Certifying the spin gap of an open chain of 9 sites in the extended Hubbard model

The nine sites have one orbital each, and the eight bonds are 1–2–…–9. The Hamiltonian is H = −t Σ hᵢⱼ + U Σ nᵢ↑nᵢ↓ + V Σ (nᵢ − 1)(nⱼ − 1), where hᵢⱼ = Σσ (c†ᵢσ cⱼσ + h.c.) hops along a bond. Here t = 1, U = 1 and V = 0.5 on the bonds, so energies are in units of t.

For nine electrons in this finite lattice model, E(S) is the lowest energy with total spin S. Which spin lies lowest, and by how much?

Bounds are rounded outwards (lower ones down, upper ones up). Gaps and percentages come from the rounded numbers.

The one-electron levels are ±1.902, ±1.618, ±1.176, ±0.618 and 0, so nine free electrons leave an open shell, with one in the orbital at 0. That level is spanned by |1⟩ − |3⟩ + |5⟩ − |7⟩ + |9⟩. Sites 1, 3, 5, 7 and 9 form one sublattice, against four in the other, so Ovchinnikov's rule suggests S = 1/2. The table has the first four of the five possible spins.

S | multiplets | free electrons | E(S) ≤ (numerical eigenvector)
1/2 | 8,820 | −10.63 | −9.440
3/2 | 5,760 | −9.39 | −8.255
5/2 | 1,215 | −7.04 | −6.074
7/2 | 80 | −3.80 | −3.209

The trial states suggest Δ = E(3/2) − E(1/2) ≈ 1.185, but a positive lower bound on Δ needs a lower bound on E(3/2) above −9.440. We minimize ⟨H⟩ over moments for which ⟨A†B⟩ is a positive semidefinite matrix, and verify the dual solution in interval arithmetic. The sector enters as ⟨A†Z⟩ = 0 for Z = Σnᵢ − 9 and the total Sᶻ − S and S⁺, which annihilate a multiplet's top state. Moments are averaged over particle–hole conjugation and the symmetry (1↔9, 2↔8, 3↔7, 4↔6). Rung 0 draws A and B from 1, cᵢσ, nᵢ, nᵢ↑nᵢ↓, cᵢ↑cᵢ↓ and the spins Sᵢ, and each later rung adds a family, all together with adjoints, spin-rotated images and i ↔ j.

rung | added | moments | seconds | E(1/2) ≥ | E(3/2) ≥ | Δ ≥ | Δ ≤
0 | – | 166 and 166 | 0.1 | −10.628 | −9.392 | 0.048 | 2.373
1 | nᵢ↓cᵢ↑ on the 9 sites | 222 and 222 | 0.1 | −10.339 | −9.177 | 0.263 | 2.084
2 | c†c and cc on all 36 pairs (the D, Q and G conditions) | 1456 and 1456 | 7.2 | −9.452 | −8.264 | 1.176 | 1.197
3 | Sᶻᵢcⱼ↑ + S⁻ᵢcⱼ↓ on the 8 bonds | 1568 and 1568 | 7.9 | −9.452 | −8.264 | 1.176 | 1.197
4 | nᵢcⱼ↑ on the 8 bonds | 1771 and 1771 | 11 | −9.452 | −8.264 | 1.176 | 1.197
5 | c†ⱼ↓cᵢ↑cᵢ↓ on the 8 bonds | 2058 and 2058 | 14 | −9.452 | −8.264 | 1.176 | 1.197
6 | Sᶻᵢcₖ↑ + S⁻ᵢcₖ↓ on the 7 pairs i, k two bonds apart | 2378 and 2378 | 18 | −9.451 | −8.264 | 1.176 | 1.196

Rung 0 is the first to prove Δ > 0, and the last bracket is 1.7% as wide as the expected gap. For the other spins, rung 0 without the condition on S⁺ gives E(S) ≥ −7.041 for all S ≥ 5/2. So the ground state is a doublet, as the sublattice count suggested, and these bounds put every other spin at least 1.176 higher. The differences of each rung's two lower bounds, 1.162, 1.188, 1.188, 1.188, 1.188 and 1.187 from rung 1 on, are only estimates. At rung 5, a rotation-invariant mixture with only ⟨S²⟩ ≥ 15/4 has 875 moments and gives E(3/2) ≥ −8.338, a loss of 0.074. Keeping Sᶻ = 3/2 but dropping the condition on S⁺ gives −8.264, with no loss at these digits.

Some uncertified moments at rung 6, beside the symmetry-averaged trial states', are:

moment | S = 1/2, optimum | S = 1/2, trial | S = 3/2, optimum | S = 3/2, trial
⟨Sᶻ₁⟩ | 0.114 | 0.113 | 0.308 | 0.308
⟨Sᶻ₂⟩ | −0.020 | −0.019 | 0.045 | 0.044
⟨Sᶻ₃⟩ | 0.119 | 0.119 | 0.169 | 0.169
⟨Sᶻ₄⟩ | −0.023 | −0.023 | 0.191 | 0.192
⟨Sᶻ₅⟩ | 0.119 | 0.120 | 0.075 | 0.073
⟨h₁₂⟩ | 1.662 | 1.666 | 1.155 | 1.158
⟨h₂₃⟩ | 1.019 | 1.017 | 1.382 | 1.387
⟨h₃₄⟩ | 1.368 | 1.371 | 0.858 | 0.852
⟨h₄₅⟩ | 1.212 | 1.212 | 1.244 | 1.247
electrons per orbital at −1.176 | 1.987 | 1.988 | 1.976 | 1.978
electrons per orbital at −0.618 | 1.978 | 1.979 | 1.016 | 1.016
electrons per orbital at 0.000 | 1.000 | 1.000 | 1.000 | 1.000
electrons per orbital at 0.618 | 0.022 | 0.021 | 0.984 | 0.984
electrons per orbital at 1.176 | 0.013 | 0.012 | 0.024 | 0.022

For other values of V the first rungs give these lower bounds on Δ.

V | E(1/2) ≤ | E(3/2) ≤ | difference | rung 1 | rung 2 | rung 3 | rung 4 | rung 5 | rung 6
0 | −8.610 | −7.592 | 1.018 | 0.890 | 1.004 | 1.005 | 1.006 | 1.009 | 1.010
0.125 | −8.801 | −7.748 | 1.053 | 0.756 | 1.041 | 1.041 | 1.042 | 1.044 | 1.045
0.25 | −9.003 | −7.910 | 1.093 | 0.609 | 1.082 | 1.082 | 1.082 | 1.083 | 1.084
1 | −10.495 | −9.035 | 1.460 | −0.611 | 1.428 | 1.428 | 1.428 | 1.428 | 1.429